Zero-point energy of ¹³³Cs⁷⁹Br from local energies

The ¹Σ⁺ state of ¹³³Cs⁷⁹Br, not rotating, is modelled in cm⁻¹ on the whole line by

H = −0.4119 d²/dx² + V, V = 12350y² + 200y³ + 1000y⁴, y = 1 − e⁻ˣ < 1.

Here x = 1.1(r − 3.139) for a bond length r in Å, and the reduced mass 49.516 u gives the kinetic coefficient K = 0.4119. V was fitted to CCSD(T)/def2-TZVPP energies from 2.87 to 3.50 Å (rms error 0.6 cm⁻¹ about its unrounded minimum) and made to keep a single well outside that range; the rounded numbers define H.

Enclose the lowest eigenvalue E₀, and test the spectroscopic formulas for ¹³³Cs⁷⁹Br against it. All claims are about this model, not about experiment.

Bounds, including any figure marked "at least", are rounded outwards (lower ones down, upper ones up). Slacks and percentages come from the printed numbers.

Expanding, V = 12350(x² − 0.9838x³ + 0.64x⁴ + …). Perturbation theory then gives levels Y₀₀ + ωₑ(v + ½) − ωₑxₑ(v + ½)², with ωₑ = 2√(0.4119·12350) = 142.6459253, ωₑxₑ = 0.3520685 and Dunham's constant Y₀₀ = 0.0116496.

A Morse curve D(y − η)² has levels (2v + 1)√(KD)(1 − η) − K(v + ½)². With D = 12346.3 and η = −2.6×10⁻⁵, V minus that curve is about −8.346×10⁻⁶ − 0.642y + 3.7y² + 200y³ + 1000y⁴, which is at least −0.011 (lowest at y = 0.025). So

E₀ ≥ √(0.4119·12346.3)·1.000026 − 0.4119/4 − 0.011 ≥ 71.200.

For A = d/dx + W(y), H = K A†A + U with U = V − KW² + K(1 − y)dW/dy, so E₀ ≥ min U. A linear W repeats the Morse comparison. A term wy² in W would cancel the 200y³ at w ≈ 1.40, and keeps U bounded below for |w| < √(1000/0.4119) = 49.3. Take

W = −0.4919 + 173.19y + 1.4y²,
U ≈ 71.2373 − 0.002339y − 5.434y² + 0.2565y³ + 999.2y⁴.

U has minima 71.2300 at y = −0.052 and 71.2298 at y = 0.052, so E₀ ≥ 71.229. That removes 62% of the Morse bound's slack. It is still 0.018 under the best upper bound below, 71.24653116. In an uncertified grid solution the discarded K⟨A†A⟩ accounts for 1.1×10⁻⁵ cm⁻¹, and the rest is the mean of U above the bound.

From above, take φ = exp(−172.81x − 173.3e⁻ˣ). Integrating by parts, 346.6⟨yⁿ⁺¹⟩ = (0.98 − n)⟨yⁿ⟩ + n⟨yⁿ⁻¹⟩, so ⟨y⟩ = 0.002827, ⟨y²⟩ = 0.00288500707, ⟨y³⟩ = 7.8252×10⁻⁶ and ⟨y⁴⟩ = 2.49256×10⁻⁵. The kinetic energy is 0.4119·172.81/2, and

E₀ ≤ ⟨H⟩ ≈ 35.5902195 + 35.6298373 + 0.0015650 + 0.0249256, at most 71.246548.

The local energy Hφ/φ ≈ 71.2834 − 1.428y − 20.55y² + 200y³ + 1000y⁴ has variance σ² = 0.0067329. Also V ≥ 12360(y + 8×10⁻⁵)² − 0.2, which puts E₁ above 212.9. Temple's inequality, E₀ ≥ ⟨H⟩ − σ²/(E₁ − ⟨H⟩), then lowers ⟨H⟩ by 0.0067329/(212.9 − 71.246548) ≈ 0.0000475, to E₀ ≥ 71.246499.

Now multiply φ by a polynomial F(y). Any positive ψ gives Barta's bound E₀ ≥ min Hψ/ψ, which is the factorization with W = −ψ′/ψ; a linear program chooses F for it. Temple's bound uses the F of lowest energy (Ritz's). Each slack is the distance below 71.24653116, relative to the anharmonic shift |E₀ − ωₑ/2| = 0.0764.

degree ≤ | Barta | slack | Temple | slack | Ritz (upper) | time
0 | 70.743 | 659% | 71.246499 | 0.042% | 71.246548 | 200 ms
2 | 71.207 | 52% | 71.246503 | 0.037% | 71.246546 | 400 ms
4 | 71.226 | 27% | 71.24653098 | 0.00024% | 71.24653121 | 500 ms
6 | 71.24599 | 0.71% | 71.24653115 | 1.3×10⁻⁵% | 71.24653116 | 800 ms
8 | 71.2465225 | 0.011% | 71.24653115 | 1.3×10⁻⁵% | 71.24653116 | 2.6 s

Barta's certificate for degree ≤ 6 is F = 1 + 0.0021527y + 0.04537y² − 0.4244y³ − 2.082y⁴ − 1.459y⁵ + 2.93y⁶. Its local energy dips to 71.246013 at y = −0.103, 71.245998 at y = −0.008, 71.245996 at y = 0.083 and 1249 at y = 1.000, while φ has an rms width of 0.054 in y. Sturm's theorem shows that neither F nor (H − 71.24599)(Fφ)/φ has a root with y ≤ 1.

Barta's bound passes Temple's for φ alone at degree 8. For ¹³³Cs⁷⁹Br the best enclosure is 71.24653115 ≤ E₀ ≤ 71.24653116 cm⁻¹. Hence ωₑ/2 = 71.3230 is too high by at least 0.076, ωₑ/2 − ωₑxₑ/4 = 71.2349 is too low by at least 0.011 and ωₑ/2 − ωₑxₑ/4 + Y₀₀ = 71.2465951 is too high by at least 6.3×10⁻⁵.

Gaps and ratios use the printed bounds unless stated. Intermediate decimals and uncertified values are each rounded from full precision, but the tested formulas use the printed constants. The final lower bound is the table's at degree 6, and the worked certificates are lower rungs.